Cutting planes from counting electrons and coupling spins: 6 electrons in 6 orbitals of CrOCl⁻ with its Cr–Cl bond stretched to 4.75 Å

CrOCl⁻, bent to 120°, with its Cr–Cl bond stretched from 2.22 to 4.75 Å. Bond lengths in Å: Cr–O 1.63. We keep 6 electrons in 6 localized ROHF/def2-SVP orbitals of the quintet, and freeze the other 44. Filled in the mean field: 1 = σ(Cr–O). Half filled: 2 = d(Cr), 3 = d′(Cr), 4 = d′′(Cr), 5 = d′′′(Cr). Empty: 6 = σ*(Cr–O).

H = Σ h_pq E_pq + ½ Σ (pq|rs)(E_pq E_rs − δ_qr E_ps), where E_pq = a_p†a_q + b_p†b_q, and a and b annihilate up and down electrons. Our bounds are for this finite model, defined by these rounded integrals, with h_pq = h_qp, (pq|rs) = (qp|rs) = (rs|pq) and all others zero. Repulsion integrals under 5 were replaced by their mean field. All energies are in millihartree.
h11 = −3012, h22 = −3190, h33 = −3231, h44 = −3070, h55 = −3179, h66 = −2642, h12 = −79, h14 = 139, h16 = −256, h24 = −87, h26 = −73, h35 = 19, h46 = 161
(11|11) = 776, (11|22) = 419, (11|33) = 417, (11|44) = 417, (11|55) = 438, (11|66) = 488, (22|22) = 752, (22|33) = 726, (22|44) = 661, (22|55) = 679, (22|66) = 565, (33|33) = 773, (33|44) = 670, (33|55) = 697, (33|66) = 566, (44|44) = 679, (44|55) = 670, (44|66) = 546, (55|55) = 737, (55|66) = 571, (66|66) = 534
(12|12) = 6, (14|14) = 9, (15|15) = 6, (16|16) = 118, (23|23) = 18, (24|24) = 30, (25|25) = 31, (26|26) = 20, (34|34) = 29, (35|35) = 29, (36|36) = 20, (45|45) = 19, (46|46) = 22, (56|56) = 18
(11|16) = −138, (11|26) = 14, (11|35) = 8, (11|46) = −27, (22|12) = 20, (22|14) = −30, (22|16) = 106, (22|24) = 25, (22|26) = 19, (22|35) = −7, (22|46) = −33, (33|12) = 18, (33|14) = −32, (33|16) = 108, (33|24) = 34, (33|26) = 14, (33|35) = −8, (33|46) = −39, (44|12) = 21, (44|14) = −37, (44|16) = 97, (44|24) = 25, (44|26) = 23, (44|35) = −16, (44|46) = −43, (55|12) = 20, (55|14) = −39, (55|16) = 101, (55|24) = 28, (55|26) = 16, (55|35) = −8, (55|46) = −51, (66|12) = 13, (66|14) = −24, (66|16) = 39, (66|24) = 5, (66|26) = 16, (66|35) = 5, (66|46) = −35
(12|16) = 10, (12|26) = 8, (13|36) = 8, (14|16) = −15, (14|46) = 10, (15|25) = 5, (15|56) = 7, (16|46) = −8, (24|35) = −6, (24|46) = −5, (25|34) = 8, (25|36) = 9, (26|35) = −6, (34|45) = 6, (34|56) = 9

How far can a lower bound on the energy E of the lowest quintet be raised by linear inequalities that can be derived by hand, with no new matrix conditions? The variational 2-RDM (two-electron reduced density matrix) lower bound, or bootstrap, is a semidefinite program. Its unknowns are the one- and two-body moments (expectation values), and it minimizes ⟨H⟩ under conditions that the true state meets. The moments that it finds, the minimizer, need not be those of any state. They can be taken real, and averaged over spin rotations and the changes of orbitals' signs that leave H unchanged. For an open shell, averaging over rotations makes the program smaller but the bound weaker. We start with the sum rules ⟨N⟩ = 6, ⟨E_pq N⟩ = 6⟨E_pq⟩ and ⟨S²⟩ = 6, and with ⟨O†O⟩ ≥ 0 for every O that removes two electrons (the P condition), adds two (Q) or moves one (G). At each step we try several further conditions, and keep the cheapest that gains at least nine tenths as much as the best.

For orbital 1, say, α1 = a1†a1, β1 = b1†b1, α1′ = 1 − α1, n1 = E11, m1 = 2 − n1, q1 = n1 − 1, S1 is its spin, and z1, s1 and d1 project on zero, single and double occupation. A configuration lists the number of electrons in each orbital. The upper bound comes from a truncated configuration-interaction (CI) trial state, here CI in the configurations 211110, 011112, 111111, 211011, 201111 and 111012, at −10621.492. Its main configurations, with their weights rounded down, are 211110 98.7%, 011112 0.65%, 111111 0.45%, 201111 0.05%, 211011 0.05%. We build several such states with the help of full CI, which is affordable here, and pick one with a small error. Full CI also guides the search, by showing how much is left to gain. Numbers are computed in floating point unless they are called proved. Proved bounds are rounded outwards. Unproved energies and gains can be off by 1 in their last digit, as we round them so that they add up. Working uses the printed numbers, an expectation value given without working uses the unrounded moments, and a 0 may be a small number rounded.

Step 1. P, Q and G give −10622.971, which leaves a gap of 1.479. We show a few of the moments, rounded, in units of 10⁻⁴. We mostly pick ones that differ a lot from the trial state's, or that a test below depends on.
moment | meaning | trial state | minimizer
d6 | σ*(Cr–O) doubly occupied | 67 | 107
z1 | σ(Cr–O) empty | 66 | 79
m1n6 | holes in σ(Cr–O) times electrons in σ*(Cr–O) | 310 | 399
S1·S3 | spin correlation of σ(Cr–O) and d′(Cr) | −15 | −135
S5·S6 | spin correlation of d′′′(Cr) and σ*(Cr–O) | 9 | 45
E61 | an electron from σ(Cr–O) to σ*(Cr–O) | 373 | 401
E61² | a pair from σ(Cr–O) to σ*(Cr–O) | −1612 | −1733
Against the trial state, the minimizer changes the terms of H that move no electrons by +2.12. Among the others, it saves most on moving a pair from σ(Cr–O) to σ*(Cr–O) (−1.43), then an electron from σ(Cr–O) to σ*(Cr–O) (−1.12).

To find the numbered tests, we scan thousands of simple inequalities at the minimizer, and pick a few that it breaks, favouring short ones with a large estimated gain. For contrast, we sometimes add one that it meets.

(1) While σ*(Cr–O) holds one electron, the other orbitals have spin 3/2 or 5/2, to make 2 in all. Then S6·S = ½(S² + S6² − (S − S6)²) is 3/2 or −1. So S6·S ≤ (3/2) s6.
⟨S6·S⟩ = ⟨¾ s6 + S1·S6 + S2·S6 + S3·S6 + S4·S6 + S5·S6⟩ = ¾(23) + (−7) + 38 + 40 + 30 + 45 ≈ 163
⟨(3/2) s6 − S6·S⟩ = (3/2)(23) − 163 = −128.5, which is impossible. The trial state gives 6.5.

(2) X = n6 − m1, the electrons in σ(Cr–O) and σ*(Cr–O) less 2, takes integer values, so X² ≥ X.
⟨X⟩ = ⟨n6 − m1⟩ = 237 − 206 = 31
⟨X²⟩ = ⟨m1 + n6 + 2 z1 + 2 d6 − 2 m1n6⟩ = 206 + 237 + 2(79) + 2(107) − 2(399) = 17
⟨½X(X − 1)⟩ = ½(17) − ½(31) = −7, which is impossible. The trial state gives 0.

(3) The spin of d′′′(Cr) can couple to σ*(Cr–O) only while that holds one electron, and S5·S6 is −¾ in a singlet and ¼ in a triplet. So S5·S6 ≤ ¼ s6.
⟨¼ s6 − S5·S6⟩ = ¼(23) − 45 ≈ −39, which is impossible. The trial state gives 4.5.

A condition's cost is its number of Lagrange multipliers: one for an equation or inequality, and r(r + 1)/2 for each spin block with r rows, which makes 2034 for P, Q and G. Its gain is the rise in the bound when we add it and solve again.
condition | cost | gain
(1) alone | 1 | 0.270
(2) alone | 1 | 0.097
(3) alone | 1 | 0.093
(1), (2) and (3) | 3 | 0.330
(1) for every choice of orbitals | 6 | 0.273
(2) for every choice of orbitals | 15 | 0.097
(3) for every choice of orbitals | 30 | 0.270
We keep (1), (2) and (3), and the gap falls to 1.149.

Step 2. The unit is now 10⁻⁵.
moment | meaning | trial state | minimizer
m1q3 | holes in σ(Cr–O) times excess electrons in d′(Cr) | 0 | −392
q3n6 | excess electrons in d′(Cr) times electrons in σ*(Cr–O) | 0 | −437
q4n6 | excess electrons in d′′(Cr) times electrons in σ*(Cr–O) | −74 | 496
S1·S5 | spin correlation of σ(Cr–O) and d′′′(Cr) | −133 | 102
E61 | an electron from σ(Cr–O) to σ*(Cr–O) | 3726 | 3652

(4) An orbital that is empty or doubly occupied acts as a spin ½ (Anderson's pseudospin), which adding a pair flips. W = ¼[(n4 − 1)(n6 − 1) − (E46² + E64²)] is a product of the pseudospins of d′′(Cr) and σ*(Cr–O). It is ¼ or −¾ if neither is singly occupied, and otherwise 0. So W ≤ ¼(1 − s4).
⟨¼(1 − s4) − W⟩ = ⟨¼ + ¼ q4 − ¼ s4 − ¼ q4n6 + ½ E64²⟩ = 25000 + ¼(−86) − ¼(99824) − ¼(496) + ½(−173) = −188, which is impossible. The trial state gives 18.4.

(5) X = α2 + β2 + α3 + β3 + α6 − 2 takes integer values, so X(X − 1) ≥ 0.
⟨½X(X − 1)⟩ = ⟨3 − 2 α2 − 2 β2 − 2 α3 − 2 β3 − 2 α6 + α2β2 + α2α3 + β2α3 + α2β3 + β2β3 + α2α6 + β2α6 + α3β3 + α3α6 + β3α6⟩ = 300000 − 2(49986) − 2(49986) − 2(50018) − 2(50018) − 2(1086) + 43 + 33337 + 16692 + 16692 + 33337 + 487 + 413 + 56 + 465 + 403 = −263, which is impossible. The trial state gives 26.6.

(6) X = m1 + q2 + 2 q3 − q4 takes integer values, so X² ≥ X.
⟨X⟩ = ⟨m1 + q2 + 2 q3 − q4⟩ = 2014 + (−29) + 2(36) − (−86) = 2143
⟨X²⟩ = ⟨6 + m1 + 2 z1 − s2 − 4 s3 − s4 + 2 m1q2 + 4 m1q3 − 2 m1q4 + 4 q2q3 − 2 q2q4 − 4 q3q4⟩ = 600000 + 2014 + 2(745) − 99886 − 4(99924) − 99824 + 2(−284) + 4(−392) − 2(503) + 4(51) − 2(−46) − 4(−75) = 1552
⟨½X(X − 1)⟩ = ½(1552) − ½(2143) = −295.5, which is impossible. The trial state gives 721. Mixing in 295.5/1016.5 ≈ 29% of the trial state would repair it, so alone it can close at most that much of the gap.

(7) The spin of σ*(Cr–O) can't pair fully with σ(Cr–O) and d′′(Cr) at once. They have spin j ≤ 1, and its product with a spin ½ is at least −(j + 1)/2. So S6·(S1 + S4) ≥ −s6.
⟨s6 + S1·S6 + S4·S6⟩ = 219 + (−17) + (−65) = 137, so it holds. The trial state gives 654.

A triangle inequality says that the probabilities of an occupation pattern on three spin orbitals and of its opposite have a nonnegative sum.
condition | cost | gain
(4) alone | 1 | 0.036
(5) alone | 1 | 0.042
(6) alone | 1 | 0.003
(4), (5) and (6) | 3 | 0.056
(4) for every choice of orbitals | 30 | 0.057
(5) for every choice of orbitals | 60 | 0.051
(7) for every choice of orbitals | 60 | 0.000
all triangle inequalities | 440 | 0.059
We keep (4), (5) and (6), and the gap falls to 1.093.

Step 3.
moment | meaning | trial state | minimizer
m1n6 | holes in σ(Cr–O) times electrons in σ*(Cr–O) | 3102 | 3701
S1·S2 | spin correlation of σ(Cr–O) and d(Cr) | −147 | 39
S1·S5 | spin correlation of σ(Cr–O) and d′′′(Cr) | −133 | 85
E61 | an electron from σ(Cr–O) to σ*(Cr–O) | 3726 | 3672
E63² | a pair from d′(Cr) to σ*(Cr–O) | 0 | −140

(8) X = α1′ + β1′ − α6 takes integer values, so X(X − 1) ≥ 0.
⟨½X(X − 1)⟩ = ⟨α6 + α1′β1′ − α1′α6 − β1′α6⟩ = 1087 + 736 − 931 − 919 = −27, which is impossible. The trial state gives 53. So alone it can close at most 27/80 ≈ 34% of the gap.

(9) W = ¼[(n3 − 1)(n6 − 1) + (E36² + E63²)] is a product of the pseudospins of d′(Cr) and σ*(Cr–O). It is ¼ or −¾ if neither is singly occupied, and otherwise 0. So W ≥ −¾(1 − s3).
⟨¾(1 − s3) + W⟩ = ⟨¾ − ¼ q3 − ¾ s3 + ¼ q3n6 + ½ E63²⟩ = 75000 − ¼(10) − ¾(99916) + ¼(−243) + ½(−140) ≈ −70, which is impossible. The trial state gives 0.

condition | cost | gain
(8) alone | 1 | 0.006
(9) alone | 1 | 0.004
(8) and (9) | 2 | 0.010
(8) for every choice of orbitals | 30 | 0.013
(9) for every choice of orbitals | 30 | 0.006
(7) for every choice of orbitals | 60 | 0.000
all triangle inequalities | 440 | 0.013
We keep (8) for every choice of orbitals, and the gap falls to 1.080.

One more scan finds no promising inequality that differs much from the earlier tests, so we stop.

Erdahl's T1 condition is ⟨O†O + OO†⟩ ≥ 0 for any sum O of products of three annihilators. The three-body terms cancel. T2 is like T1, but for products of a creator followed by two annihilators. T2′ extends T2 by letting each of its two squares add its own single annihilators, on any of the same orbitals, to O.
These three additions cost 36, and close 27% of the gap. Leaving out each addition in turn would lose 0.369, 0.010 and 0.013. For comparison, P, Q and G would leave 0.243 with all of T1 at a cost of 2695, or 0.211 with all of T2′ at a cost of 30201. On top of all of T2′, our inequalities would add next to nothing.

For the member of the multiplet with Sz = S, which S₊ annihilates, instead of the average over rotations, P, Q and G alone would cost 5772 and leave an energy gap of 0.210.

For the conditions that we kept, the Lagrange multipliers write H as a constant plus terms with nonnegative expectation values (a sum-of-squares certificate, too long to print). Rounding them and the trial state, checking in exact arithmetic and rounding the result outwards proves −10622.573 ≤ E ≤ −10621.492.
Evaluating the certificate in the trial state shows where the remaining gap is, rounded so as to add up: 0.031 in P, 0.142 in Q, 0.856 in G, 0.019 in (1), (2) and (3), 0.004 in (4), (5) and (6) and 0.028 in (8) for every choice of orbitals. Full CI gives −10621.702, so 0.210 of the gap is the trial state's own error.